Boundary terms in a cluster bound for the infinite-U Hubbard model on a two-dimensional net with 8-rings and two sites per cell at n = 5/8

Spin-½ electrons move on an infinite two-dimensional lattice with sites A and B in each cell, and the operators c are projected so that no site is doubly occupied. Each cell's bonds, with the far end's cell offset in brackets, are of two types:
  α: A–B
  β: A–A(0,1), B–B(1,1)
Each site has three bonds.

  H = −Σ_bonds t T_ij,

with T_ij = Σ_σ (c†_iσ c_jσ + h.c.) and n_i = n_i↑ + n_i↓. Here t = 1. There are n = 5/8 electrons per site, or 5/4 per cell, and e is the ground-state energy per site.

Take the cluster A00 B00 A01 B01 A02 B02 A12 B12, with sites numbered 1 to 8 in that order. Sites are named by position, so B10 is site B of cell (1,0). Which equalities between the means of equivalent operators raise its lower bound on e most, once the weights of H's own terms are optimized?

Bounds are rounded outwards (lower ones down, upper ones up). Gaps and percentages come from the printed numbers.

Averaging a ground state over the lattice's symmetries keeps its energy and gives equivalent terms equal means. All sites are equivalent. So if a cluster operator h has the same total coefficient, for each type of term, as one cell of H − μ Σ n_i, then 2e − 1.25μ = ⟨h⟩, which is at least the lowest level λ of h over all sectors of particle number and Sᶻ. Each bound has its own best μ, and a cluster's means refer to a mixture of the lowest states of h with the right density. The cluster has the bonds α 12 34 56 78, β 13 35 48. Equal weights give
  h = −0.25(T_12 + T_34 + T_56 + T_78) − (2/3)(T_13 + T_35 + T_48) − μ[0.25(n_1 + n_2 + n_3 + n_4 + n_5 + n_6 + n_7 + n_8)],
and e ≥ −0.9819 at μ ≈ 0.55. The largest sector has 560 states. Some of the means that should agree are (uncertified)
  T_12 0.622, T_34 0.207, T_78 0.374;
  T_13 0.675, T_48 0.911;
  n_1 0.505, n_2 0.739, n_3 0.531, n_4 0.558, n_7 0.920, n_8 0.502.
The optimized weights, at μ = 1.03, round to
  h = −0.33(T_12 + T_56)/2 − 0.65 T_34 − 0.02 T_78 − 1.78(T_13 + T_35)/2 − 0.22 T_48 − 0.63(n_1 + n_5)/2 − 0.09(n_2 + n_6)/2 − 0.97 n_3 − 0.26 n_4 − 0.01 n_7 − 0.1 n_8.
With 0, 1, 2, … electrons the lowest levels are about 0.00, −2.10, −2.67, −2.93, −3.011, −3.027, −3.026, −2.90, −2.06. The proved minimum gives e ≥ [−3.0272 + 1.03 × 1.25]/2 ≥ −0.8699. A separate certificate, not shown, has less rounded coefficients, and its own minimum over all particle numbers gives −0.8698.

Upper bounds come from trial states. Uncorrelated sites, filled at random, have energy 0. A Fermi sea with one fixed spin direction on each site (a net spin of 0.31 per site) gives e ≤ −0.7112. Separate strips holding 11/12 of the bonds, in matrix-product states of bond dimension 50, give e ≤ −0.6498. A gap is the distance from a lower bound to −0.7112, relative to the energy 0.7112 gained over the uncorrelated sites.

If operators F and G are equivalent in the lattice, a multiple of F − G may be added to h, and the best one forces ⟨F⟩ = ⟨G⟩. Below, operators are averaged over the permutations generated by (1 5)(2 6). We write S_i for the spin at i and S_ij = ½ c†_i σ c_j + h.c. (σ being the Pauli matrices). For the five types of operator whose means disagree most, among simple ones on up to three orbitals, imposing just the most violated relation gives
  T_14 − T_47, with mean 0.239: e ≥ −0.8693;
  n_2 T_14 − n_3 T_47, with mean 0.221: e ≥ −0.8686;
  n_3 T_14 − n_8 T_47, with mean 0.209: e ≥ −0.8695;
  n_8 T_14 − n_1 T_38, with mean 0.188: e ≥ −0.8653;
  n_8 T_17 − n_7 T_28, with mean 0.174: e ≥ −0.8672.
Each step below makes such trials and keeps the best, reoptimizing all coefficients. An arrow is a translation, and ~ another symmetry.
step | F | G | their sites | ⟨F⟩, ⟨G⟩ before | both after | lower bound | its rise as a share of the starting gap
1 | n_8 T_14 | n_1 T_38 | B12 A00 B01 ~ A00 A01 B12 | 0.261, 0.073 | 0.165 | −0.8653 | 2.8%
2 | T_38 | T_23 | A01 B12 ~ B00 A01 | 0.210, 0.031 | 0.147 | −0.8613 | 2.5%
3 | T_37 | T_24 | A01 A12 ~ B00 B01 | 0.032, −0.121 | −0.105 | −0.8605 | 0.5%
4 | S_7·S_48 | S_2·S_13 | A12 B01 B12 ~ B00 A00 A01 | 0.051, −0.124 | −0.119 | −0.8600 | 0.3%
5 | S_7·S_28 | S_1·S_28 | A12 B00 B12 ~ A00 B00 B12 | 0.047, −0.035 | −0.017 | −0.8593 | 0.4%
6 | n_7 T_48 | n_3 T_48 | A12 B01 B12 ~ A01 B01 B12 | 0.460, 0.396 | 0.403 | −0.8578 | 0.9%
7 | T_27 | T_18 | B00 A12 ~ A00 B12 | 0.173, −0.060 | −0.048 | −0.8570 | 0.5%
8 | S_1·S_23 | S_3·S_14 | A00 B00 A01 ~ A01 A00 B01 | −0.121, −0.168 | −0.147 | −0.8463 | 6.7%
9 | S_4·S_13 | S_2·S_13 | B01 A00 A01 ~ B00 A00 A01 | −0.052, −0.123 | −0.075 | −0.8436 | 1.7%
10 | S_4·S_37 | S_1·S_24 | B01 A01 A12 ~ A00 B00 B01 | −0.022, −0.067 | −0.050 | −0.8426 | 0.6%
11 | n_8 T_47 | n_3 T_14 | B12 B01 A12 ~ A01 A00 B01 | 0.092, 0.026 | 0.021 | −0.8421 | 0.3%
12 | S_2·S_3 | S_3·S_8 | B00 A01 ~ A01 B12 | −0.024, −0.060 | −0.039 | −0.8417 | 0.3%

At step 2 the largest mismatch, 0.257 between n_2 T_18 and n_8 T_27, would have gained 0.0002, against 0.0040 for the one kept.

Optimizing the weights of H's terms imposes 8 relations and gives −0.8698. Whole families add to that:
family | more relations | lower bound | share of that gap closed
+ S_k·S_ij | 39 | −0.8388 | 20%
+ n_k T_ij | 39 | −0.8498 | 13%
+ n_k S_i·S_j | 39 | −0.8563 | 8.5%
+ n_i n_j | 9 | −0.8591 | 6.7%
+ n_k n_i n_j | 13 | −0.8600 | 6.2%
+ T_ij | 6 | −0.8624 | 4.7%
+ S_i·S_j | 9 | −0.8649 | 3.1%
+ the families on up to two orbitals together | 24 | −0.8550 | 9.3%
The single families' largest mismatches at the optimized weights are S_8·S_27 0.179 against S_7·S_18 0.025; n_2 T_14 0.255 against n_3 T_47 0.034; n_3 S_4·S_8 −0.018 against n_2 S_1·S_3 −0.086; n_1 n_8 0.375 against n_2 n_7 0.319; n_1 n_7 n_8 0.191 against n_2 n_7 n_8 0.136; T_14 0.275 against T_47 0.036; S_4·S_8 −0.039 against S_1·S_3 −0.126.

Result: −0.8388 ≤ e ≤ −0.7112, a gap of 18%. The lower bound comes from adding the family S_k·S_ij, by a separate certificate that is not shown.